Quantum Max Cut on a graph with 6 vertices and 13 edges

On 6 qubits, hᵢⱼ = (1 − SWAPᵢⱼ)/2 projects on a singlet. Bound the top eigenvalue λ of Σ hᵢⱼ over the 13 edges 1–2, 1–3, 1–4, 1–5, 2–3, 2–5, 2–6, 3–4, 3–5, 3–6, 4–5, 4–6, 5–6.

Bounds are rounded outwards (lower ones down, upper ones up). Percentages come from the printed bounds, and the share of λ that the matching achieves is rounded down.

Any state's score bounds λ from below. A maximum cut, {1,5,6} | {2,3,4}, misses 1–5, 2–3, 3–4, 5–6, and scores 9/2 as a product state. Singlets on the matching 1–5, 2–6, 3–4 leave 1/4 on the other edges, and score 3 + 10/4 = 5.5.

From above, a star of d edges has Σh ≤ (d+1)/2, so the positive parts of 2⟨h⟩ − 1 form a fractional matching. Its dual, yᵢ + yⱼ ≥ 1 with y = 1/2 on every vertex, gives λ ≤ (13 + 3)/2 = 8.

Squares of Hermitian operators are nonnegative, and expand by h² = h and {hᵢⱼ, hᵢₖ} = (hᵢⱼ + hᵢₖ − hⱼₖ)/2. Images are under the 16 symmetries generated by (2 4), (3 5) and (1 2)(4 6).
  (2 − (h₁₂ + h₁₃ + h₁₄ + h₁₅))² = 4 − 1.5(h₁₂ + h₁₃ + h₁₄ + h₁₅) − 0.5(h₂₃ + h₂₄ + h₂₅ + h₃₄ + h₃₅ + h₄₅), weight 1, 4 images
  (2 − (h₁₃ + h₂₃ + h₃₄ + h₃₅ + h₃₆))² = 4 − (h₁₃ + h₂₃ + h₃₄ + h₃₅ + h₃₆) − 0.5(h₁₂ + h₁₄ + h₁₅ + h₁₆ + h₂₄ + h₂₅ + h₂₆ + h₄₅ + h₄₆ + h₅₆), weight 1, 2 images
The weighted sum is ≥ 0, with constant 4×4 + 2×4 = 24. Dropping non-edges, each coefficient of −h should reach 4:
  1–2, 1–4, 2–6, 4–6: 2×1.5 + 2×0.5 = 4
  8 edges like 1–3: 1.5 + 3×0.5 + 1 = 4
  3–5: 4×0.5 + 2×1 = 4
So λ ≤ 24/4 = 6.

An eigenstate of total spin 0 attains this, so λ = 6 exactly, and the stars are 33% off. At level k of a hierarchy, a semidefinite program finds the best sum of squares of degree-k polynomials in Paulis or swaps:
  Pauli level 1 (4 moments): λ ≤ 7.0001, 17% off
  swap level 1 (12 moments): λ ≤ 6.00001, <0.001% off

Total spin 3 scores 0. For each lower total spin S, the top eigenvalue, and its bound from swap level 1 with ⟨hS²⟩ = S(S+1)⟨h⟩ imposed:
  S = 2, irrep [5,1], dimension 6 − 1 = 5: 3; bound 3.001
  S = 1, irrep [4,2], dimension 15 − 6 = 9: 5; bound 5.001
  S = 0, irrep [3,3], dimension 20 − 15 = 5: 6; bound 6.001
Only S = 0 has a bound reaching λ.

By the printed squares alone, the matching achieves 5.5/6 ≥ 91.6% of λ.